Quenched free energy of a disordered helix–coil chain

In this Zimm–Bragg model each unit of an infinite polymer is coil or helix. A step adds a unit, with weight u if coil or v if helix, times x unless it is the first unit of a helix. Steps are independently of type A with v = 4 or B with v = 3, equally likely, and x = 3 and u = 2 throughout. Bound γ = lim ⟨ln Z⟩/N = −βf per step.

Bounds are rounded outwards (lower ones down, upper ones up), as are the least and greatest ratios below. Gaps come from the printed numbers.

The state is the last unit, coil or helix. From the old state (row) to the new (column), the transfer matrices are A = [6 4; 6 12] and B = [6 3; 6 9].

By Jensen, averaging Z itself bounds γ from above: (1/2)A + (1/2)B = [12 7; 12 21]/2 has the characteristic polynomial 2λ² − 33λ + 84 and top eigenvalue (33 + √417)/4 ≈ 13.35514, so γ ≤ 2.5920. Multiplying each type's matrix by some c > 0 only adds ⟨ln c⟩ to γ, but can improve this annealed bound (Morita). Annealing shifts the types' frequencies to 0.551 and 0.449, and c = (4, 5) counters that. It gives [54 31; 54 93]/2, with eigenvalue (147 + 3√913)/4 ≈ 59.4119, and subtracting (1/2) ln 4 + (1/2) ln 5 leaves γ ≤ 2.5867. Such weights on runs of 2, 3 and 4 steps give 2.5865915, 2.5865915 and 2.5865915. From below, ln Z is convex in the entries' logarithms, so each entry may be replaced by its geometric mean: [6 3.46410; 6 10.3923] has eigenvalue 13.2566, and γ ≥ 2.5844.

End the product of matrices with the column e = (1, 2), which doesn't change γ. A step M after the k steps W multiplies Z by a weighted mean of the ratios of WMe's components to We's, whatever came earlier. So the mean logarithms of the least and greatest ratio bound γ.
k = 0: Ae = (14, 30): 14 to 15; Be = (12, 24): 12. So (1/2) ln 14 + (1/2) ln 12 ≤ γ ≤ (1/2) ln 15 + (1/2) ln 12, or 2.561 ≤ γ ≤ 2.597.
k = 1: AAe = (204, 444): 102/7 to 74/5; ABe = (168, 360): 12; BAe = (174, 354): 29/2 to 59/4; BBe = (144, 288): 12. So (1/4) ln(102/7) + (1/2) ln 12 + (1/4) ln(29/2) ≤ γ ≤ (1/4) ln(74/5) + (1/2) ln 12 + (1/4) ln(59/4), or 2.5807 ≤ γ ≤ 2.5890.
k = 2: AAAe = (3000, 6552): 250/17 to 546/37; AABe = (2448, 5328): 12; ABAe = (2460, 5292): 205/14 to 147/10; ABBe = (2016, 4320): 12; BAAe = (2556, 5220): 426/29 to 870/59; BABe = (2088, 4248): 12; BBAe = (2106, 4230): 117/8 to 235/16; BBBe = (1728, 3456): 12. So 2.5852 ≤ γ ≤ 2.5872.
k = 3: AAAAe = (44208, 96624): 14.736 to 1342/91; AAABe = (36000, 78624): 12; AABAe = (35928, 78264): 499/34 to 1087/74; AABBe = (29376, 63936): 12; ABAAe = (36216, 77976): 14.721 to 722/49; ABABe = (29520, 63504): 12; ABBAe = (29556, 63396): 821/56 to 587/40; ABBBe = (24192, 51840): 12; BAAAe = (37656, 76968): 1046/71 to 14.745; BAABe = (30672, 62640): 12; BABAe = (30636, 62388): 851/58 to 14.687; BABBe = (25056, 50976): 12; BBAAe = (30996, 62316): 574/39 to 14.732; BBABe = (25272, 50760): 12; BBBAe = (25326, 50706): 469/32 to 939/64; BBBBe = (20736, 41472): 12. The unrounded ratios give 2.58626 ≤ γ ≤ 2.58673.

Gaps are relative to the plain annealed bound's excess over the last row's midpoint, 0.0054.
k | sequences | γ ≥ | γ ≤ | gap | time
3 | 16 | 2.58626 | 2.58673 | 8.7% | <0.01 s
4 | 32 | 2.58651 | 2.58663 | 2.2% | <0.01 s
5 | 64 | 2.586573 | 2.586599 | 0.48% | <0.01 s
6 | 128 | 2.5865871 | 2.5865932 | 0.11% | <0.01 s
7 | 256 | 2.5865904 | 2.5865919 | 0.028% | <0.01 s
8 | 512 | 2.58659118 | 2.58659152 | 0.0063% | <0.01 s

The periodic chain AB = [60 54; 108 126] grows at 2.5858 per step, below γ. Long pure stretches, with eigenvalues 9 + √33 and 12, give 2.5879, above γ.